Replacing the long-range repulsion in a C₁₂H₁₂ non-Kekulé diradical with one square by a short-range lower bound

The molecule is C₁₂H₁₂, with the SMILES [CH2]C(=C)C1=C(C([CH2])=C)C(=C)C1=C. Its 12 carbons, numbered in that order, have one π orbital each, and the 12 bonds are 1–2–3, 4–5–6–7, 9–10, 11–12, 2–4, 4–11, 5–9, 6–8 and 9–11. The Hamiltonian is H = −t Σ hᵢⱼ + U Σ nᵢ↑nᵢ↓ + Σ Vᵢⱼ(nᵢ − 1)(nⱼ − 1), where hᵢⱼ = Σσ (c†ᵢσ cⱼσ + h.c.) hops along a bond. Here t = 2.4 eV and U = 11.13 eV. The geometry is idealized as flat, with bonds of 1.4 Å, regular rings, radial bonds from the rings and 120° angles in the chains; 1–2–4–5 and 4–5–6–8 are trans. The last sum has each pair of atoms once. At r Å apart, Vᵢⱼ is the Mataga–Nishimoto form U/(1 + Ur/14.4) rounded to 0.01 eV, which at the shortest distances gives 5.35 eV at 1.40 Å, 4.40 eV at 1.98 Å and 3.87 eV at 2.425 Å.

E₀ is the lowest energy of this finite Pariser–Parr–Pople model with 12 π electrons. How much of the repulsion can a short-range model keep, while staying below it as an operator?

Bounds are rounded outwards (lower ones down, upper ones up), and the uniform repulsion W is rounded down. Errors come from the printed numbers.

Up to one-body terms the repulsion is ½Σᵢⱼ Vᵢⱼnᵢnⱼ, with Vᵢᵢ = U. Its rows for inequivalent atoms are:
atom 1: 11.13, 5.35, 3.87, 3.87, 2.83, 2.38, 2.40, 1.95, 2.59, 2.09, 3.28, 3.13
atom 2: 5.35, 11.13, 5.35, 5.35, 3.71, 3.08, 3.13, 2.38, 3.08, 2.37, 3.71, 3.08
atom 3: 3.87, 5.35, 11.13, 3.87, 3.28, 3.13, 3.65, 2.40, 2.59, 2.09, 2.83, 2.38
atom 4: 3.87, 5.35, 3.87, 11.13, 5.35, 3.71, 3.28, 2.83, 4.40, 3.08, 5.35, 3.71
atom 9: 2.59, 3.08, 2.59, 4.40, 5.35, 3.71, 2.83, 3.28, 11.13, 5.35, 5.35, 3.71
atom 10: 2.09, 2.37, 2.09, 3.08, 3.71, 3.08, 2.38, 3.13, 5.35, 11.13, 3.71, 3.08

Put xᵢ = nᵢ − 1, so that Σxᵢ = 0; all eigenvalues below are on such neutral vectors. If V − W is positive semidefinite on them, dropping ½x·(V − W)x can only lower the energy. This is Onsager's argument, and it leaves the repulsion W and a one-body potential. The simpler model's ground state, tried in the full H, also gives an upper bound. A uniform on-site W can be as large as V's least eigenvalue, 4.413 eV, whose charge pattern is (0.08, −0.30, 0.11, 0.47, −0.47, 0.30, −0.11, −0.08, 0.40, −0.12, −0.40, 0.12). With W = 4.41 eV, the dropped term's mean in H's numerical ground state is spread over V's eigenvectors as follows.

eigenvalue v | ⟨x²⟩ along it | ½(v − 4.41)⟨x²⟩
4.413 | 0.5258 | 0.001
4.910 | 0.4474 | 0.112
4.928 | 0.4774 | 0.124
5.604 | 0.4255 | 0.254
5.869 | 0.3740 | 0.273
6.648 | 0.1983 | 0.222
7.390 | 0.1913 | 0.285
8.472 | 0.0999 | 0.203
8.507 | 0.2292 | 0.470
13.219 | 0.0535 | 0.236
13.989 | 0.0574 | 0.275

A small semidefinite program then chooses, for each of three ranges, a W that is positive semidefinite on neutral vectors and makes that mean nearly least, and V − W ⪰ 0 is checked exactly after rounding. The table has one entry of each symmetry class where some W isn't 0.

atom or pair | V | W on-site | W up to one bond | W up to two bonds
1 | 11.13 | 6.73 | 6.95 | 8.02
2 | 11.13 | 3.79 | 6.40 | 7.53
3 | 11.13 | 5.96 | 6.21 | 7.31
4 | 11.13 | 4.49 | 5.79 | 7.41
9 | 11.13 | 3.92 | 5.88 | 6.70
10 | 11.13 | 6.25 | 7.00 | 7.06
1–2 | 5.35 | 0 | 1.14 | 2.21
2–3 | 5.35 | 0 | 0.92 | 2.00
2–4 | 5.35 | 0 | 0.84 | 1.81
4–5 | 5.35 | 0 | 0.55 | 1.68
4–11 | 5.35 | 0 | 0.59 | 1.60
9–10 | 5.35 | 0 | 1.05 | 1.29
9–11 | 5.35 | 0 | 0.65 | 1.36
1–3 | 3.87 | 0 | 0 | 1.10
1–4 | 3.87 | 0 | 0 | 0.82
2–5 | 3.71 | 0 | 0 | 0.32
2–11 | 3.71 | 0 | 0 | 0.18
3–4 | 3.87 | 0 | 0 | 0.53
4–9 | 4.40 | 0 | 0 | 0.77
4–12 | 3.71 | 0 | 0 | 0.43
9–12 | 3.71 | 0 | 0 | 0.26

Each interacting model's energy is certified by Barta's inequality in Lieb's cone of spin-reflection-positive states, in about 16 s. The best determinant found, which breaks spin symmetry with |n↑ − n↓| up to 0.79, gives −18.018 eV, which is 1.921 eV above the last row's upper bound. Errors are measured from that bound, as shares of this correlation energy.

W | largest eigenvalue of V − W | dropped term's mean in H's state | Σ⟨nᵢ↑nᵢ↓⟩ in the simpler model | E₀ ≥ | E₀ ≤ | lower bound's error
none (Hartree) | 13.99 | 9.244 | degenerate | −32.830 | – | 671%
uniform on-site | 9.58 | 2.455 | 1.85 | −22.745 | −19.515 | 146%
on-site | 8.80 | 1.700 | 1.72 | −21.838 | −19.704 | 99%
up to one bond | 5.94 | 0.786 | 1.64 | −20.778 | −19.879 | 44%
up to two bonds | 3.84 | 0.437 | 1.59 | −20.395 | −19.918 | 24%
all of V | 0.00 | 0.000 | 1.54 | −19.940 | −19.939 | –

Cutting V off in the fluctuations x, while keeping the one-body potential, isn't safe. Taking U alone or U and the bonds' Vᵢⱼ as W leaves least eigenvalues of −6.72 and −7.57 eV in V − W, and gives energies of about −13.833 and −20.112 eV, the first of which is above E₀.